Is there a gap in a qutrit chain with the moves 01 ↔ 10 and 02 ↔ 11?

Each site of an infinite chain has the states |0⟩, |1⟩, |2⟩, and H = Σhᵢ, where hᵢ acts on 2 consecutive sites as P₁ + P₂ + (1/2)P₃, with orthogonal projectors on
P₁: 2|01⟩ − |10⟩
P₂: |02⟩ − 2|11⟩
P₃: |12⟩
Bound Δ, the infimum of the positive spectrum over all finite defects and domain walls between zero-energy states.

All bounds are rounded outwards (lower ones down, upper ones up). The percentage width comes from the printed bounds.

The moves conserve the count N(1) + 2N(2). Up to period 3, the repeating patterns on which no term acts are 0 and 2.

Upper bounds. H maps a finite defect in such patterns only to other shapes and positions of it, and any positive level among these is at least Δ (z is the Bloch phase per step, tried at ±1). A search of hundreds of defects for low levels gave these examples:
- …222 120 222… and …222 1211 222… form a closed class, which stays in place. On it 10H = [[7,−4], [−4,18]]. Here the lowest level is (25 − √185)/20 ≤ 0.5700.
- …000 1 000… only hops, in steps of 1. On it 5H = 5 − 2z − 2z⁻¹. At z = 1 this is 1/5.
- …222 0 222… and …222 11 222… form a closed class, which stays in place. On it 10H = [[2,−4], [−4,13]]. Here the lowest level is (15 − √185)/20 ≤ 0.06993.
- …222 0022 000… reaches more than 1000 shapes. Keeping 3, 10, 40, 200, 1000 of them, always adding the narrowest neighbour (widths up to 4, 5, 6, 8, 12), and minimizing ⟨H²⟩/⟨H⟩, which ignores zero modes, gives Δ ≤ 0.120, 0.115, 0.0666, 0.0224, 0.01797.

On 3 sites, h₁+h₂ splits the strings on which it acts into connected classes:
001 010 100: [[4,−2,0], [−2,5,−2], [0,−2,1]]/5, eigenvalues 0, 3/5, 7/5
002 011 020 101 110: [[1,−2,0,0,0], [−2,8,0,−2,0], [0,0,1,0,−2], [0,−2,0,5,−2], [0,0,−2,−2,5]]/5, characteristic polynomial x(625x⁴ − 2500x³ + 3150x² − 1300x + 89), eigenvalues 0, 0.0847, 0.650, 1.35, 1.92
012 021 102 111: [[13,0,−4,0], [0,2,0,−4], [−4,0,4,−4], [0,−4,−4,16]]/10, characteristic polynomial 250x⁴ − 875x³ + 855x² − 170x + 4, eigenvalues 0.0271, 0.228, 1.41, 1.84
022 112: [[2,−4], [−4,13]]/10, characteristic polynomial 10x² − 15x + 1, eigenvalues (15 − √185)/20, (15 + √185)/20
120 (and 3 more with this spectrum): 1/2
201 210 (and 1 more with this spectrum): [[4,−2], [−2,1]]/5, eigenvalues 0, 1

Lower bounds. Let εₘ be the least nonzero level of m consecutive terms with open ends. Terms more than 1 apart commute, so their products are ≥ 0, and ‖h‖ ≤ 1. Squaring the block and adding its translates, as Knabe did, then gives Δ ≥ (mεₘ − 1)/(m − 1), which no length below makes positive. More flexibly, a semidefinite program makes Σᵢⱼhᵢhⱼ/(m − |i − j|) − γΣhᵢ/m + Y⊗1 − 1⊗Y ≥ 0 on the block, where Y acts on the excited states of m − 1 terms, within each class of strings that they connect. Over all translates Y cancels and only distant products are missing, so H² ≥ γH and Δ ≥ γ.
m | largest matrix | εₘ ≥ | in the class of | unknowns in Y | γ | seconds
2 | 5 | 0.0271 | 012 | 3 | fails (≈ −0.68) | 0.03
3 | 12 | 0.0184 | 0022 | 32 | fails (≈ −0.072) | 0.06
4 | 30 | 0.0179 | 00022 | 227 | 0.0157 | 0.4
5 | 76 | 0.0179 | 200022 | 1508 | 0.01776 | 3
6 | 196 | 0.0179 | 2200022 | – | not run | 0.3

What mattered at m = 5. Each version of that inequality is limited by a worst block state (uncertified), whose products at distance 0, 1, … add up to about the best γ, in units of its energy. With Y = 0 it has 39, 58, 3, <1, <1% of its energy on successive terms, whereas Y forces equal shares.
version | % of its energy in the leading parts of h | products by distance | γ
Y = 0 | P₃: 38, P₂: 33, P₁: 29 | 0.809, −0.991, 0.018, 0.001, ≈0 | none
no products beyond distance 1 | P₂: 60, P₁: 40, the rest: <1 | 0.999, −1.236 | none
full | P₃: 51, P₁: 34, P₂: 15 | 0.7479, −0.7486, 0.0183, 0.0002, ≈0 | 0.01776

So 0.01776 ≤ Δ ≤ 0.01797, a width of 1.2% of the upper bound.